Temple's inequality by Wick ordering in two dimensions

(a) A particle in two dimensions has H = −∇² + V with V = x⁴/5 + x²y² + y⁴/2 + x² (ħ²/2m = 1). E₀ is its lowest energy. Enclose E₀ from the mean and variance of H in a Gaussian.
(b) As in (a), with V = x⁴/5 + x²y² + y⁴/2 + x² + 4y².

Bounds are rounded outwards (lower ones down, upper ones up), and energy variances are rounded up. Gaps and percentages come from the rounded numbers as printed.

(a) The ground state is unchanged by every reversal of coordinates that keeps V; let E₁ be the next such level. With V₀ = 9x²/4 + 9y²/4,
  V − V₀ = (1/5)(x² + 5y²/4 − 25/8)² + (3/16)(y² − 11/6)² + x²y²/2 − 31/12
V₀'s first such excited state is the one that grows as x² times its Gaussian, at 3/2 + 3/2 + 3 + 3 = 9, so E₁ ≥ 9 − 31/12 > 32/5 = ρ. If E₁ ≥ ρ, then (H − E₀)(H − ρ) ≥ 0, so a state of mean energy η < ρ and variance σ² gives Temple's bounds η − σ²/(ρ − η) ≤ E₀ ≤ η.

If a Gaussian φ² gives x the variance α, the Wick powers :x²: = x² − α, :x³: = x³ − 3αx and :x⁴: = x⁴ − 6αx² + 3α² are orthogonal, with ⟨(:xⁿ:)²⟩ = n!αⁿ. Mixed powers are their products. In them, the constant term of Hφ/φ is η and the rest gives σ².

Take φ = e^(−x² − y²/2), with variances (1/4, 1/2). Then
  Hφ/φ = x⁴/5 + x²y² + y⁴/2 − 3x² − y² + 3
    = (1/5):x⁴: + :x²y²: + (1/2):y⁴: − (11/5):x²: + (3/4):y²: + 183/80
  σ² = (1/5)²(3/32) + (1/16) + (1/2)²(3/2) + (11/5)²(1/8) + (3/4)²(1/2) ≤ 1.33
with 45% of that from :x²:. So η = 183/80 and E₀ ≥ 183/80 − 1.33/(32/5 − 183/80) = 1477/752 > 1.964.

Take φ = e^(−2x²/3 − 2y²/3), with variances (3/8, 3/8). Then
  Hφ/φ = x⁴/5 + x²y² + y⁴/2 − 7x²/9 − 16y²/9 + 8/3
    = (1/5):x⁴: + :x²y²: + (1/2):y⁴: + (17/360):x²: − (5/18):y²: + 4117/1920
  σ² = (1/5)²(243/512) + (81/1024) + (1/2)²(243/512) + (17/360)²(9/32) + (5/18)²(9/32) ≤ 0.24
with 49% of that from :y⁴:. So η = 4117/1920 and E₀ ≥ 4117/1920 − 0.24/(32/5 − 4117/1920) > 2.087.

So 2.087 ≤ E₀ ≤ 2.145, a gap of 2.7% of the zero-point energy. Numerically (uncertified) E₀ ≈ 2.1219. On the same scale the lower bounds 1.964 and 2.087 miss it by 7.4% and 1.6%, and the upper bounds 2.288 and 2.145 by 7.8% and 1.1%.

(b) With V₀ = 16x²/9 + 49y²/9,
  V − V₀ = (1/5)(x² + 5y²/4 − 35/18)² + (3/16)(y² − 34/27)² + x²y²/2 − 256/243
V₀'s first such excited state is the one that grows as x² times its Gaussian, at 4/3 + 7/3 + 8/3 + 8/3 = 9, so E₁ ≥ 9 − 256/243 > 79/10 = ρ.

Take φ = e^(−3x²/4 − 5y²/4), with variances (1/3, 1/5). Then
  Hφ/φ = x⁴/5 + x²y² + y⁴/2 − 5x²/4 − 9y²/4 + 4
    = (1/5):x⁴: + :x²y²: + (1/2):y⁴: − (13/20):x²: − (79/60):y²: + 499/150
  σ² = (1/5)²(8/27) + (4/225) + (1/2)²(24/625) + (13/20)²(2/9) + (79/60)²(2/25) ≤ 0.272
with 51% of that from :y²:. So η = 499/150 and E₀ ≥ 499/150 − 0.272/(79/10 − 499/150) > 3.2671.

Take φ = e^(−2x²/3 − 9y²/8), with variances (3/8, 2/9). Then
  Hφ/φ = x⁴/5 + x²y² + y⁴/2 − 7x²/9 − 17y²/16 + 43/12
    = (1/5):x⁴: + :x²y²: + (1/2):y⁴: − (19/180):x²: − (1/48):y²: + 28489/8640
  σ² = (1/5)²(243/512) + (1/36) + (1/2)²(128/2187) + (19/180)²(9/32) + (1/48)²(8/81) ≤ 0.0646
with 43% of that from :x²y²:. So η = 28489/8640 and E₀ ≥ 28489/8640 − 0.0646/(79/10 − 28489/8640) > 3.2833.

So 3.2833 ≤ E₀ ≤ 3.2974, a gap of 0.43% of the zero-point energy. Numerically (uncertified) E₀ ≈ 3.29256. On the same scale the lower bounds 3.2671 and 3.2833 miss it by 0.77% and 0.28%, and the upper bounds 3.3267 and 3.2974 by 1.0% and 0.15%.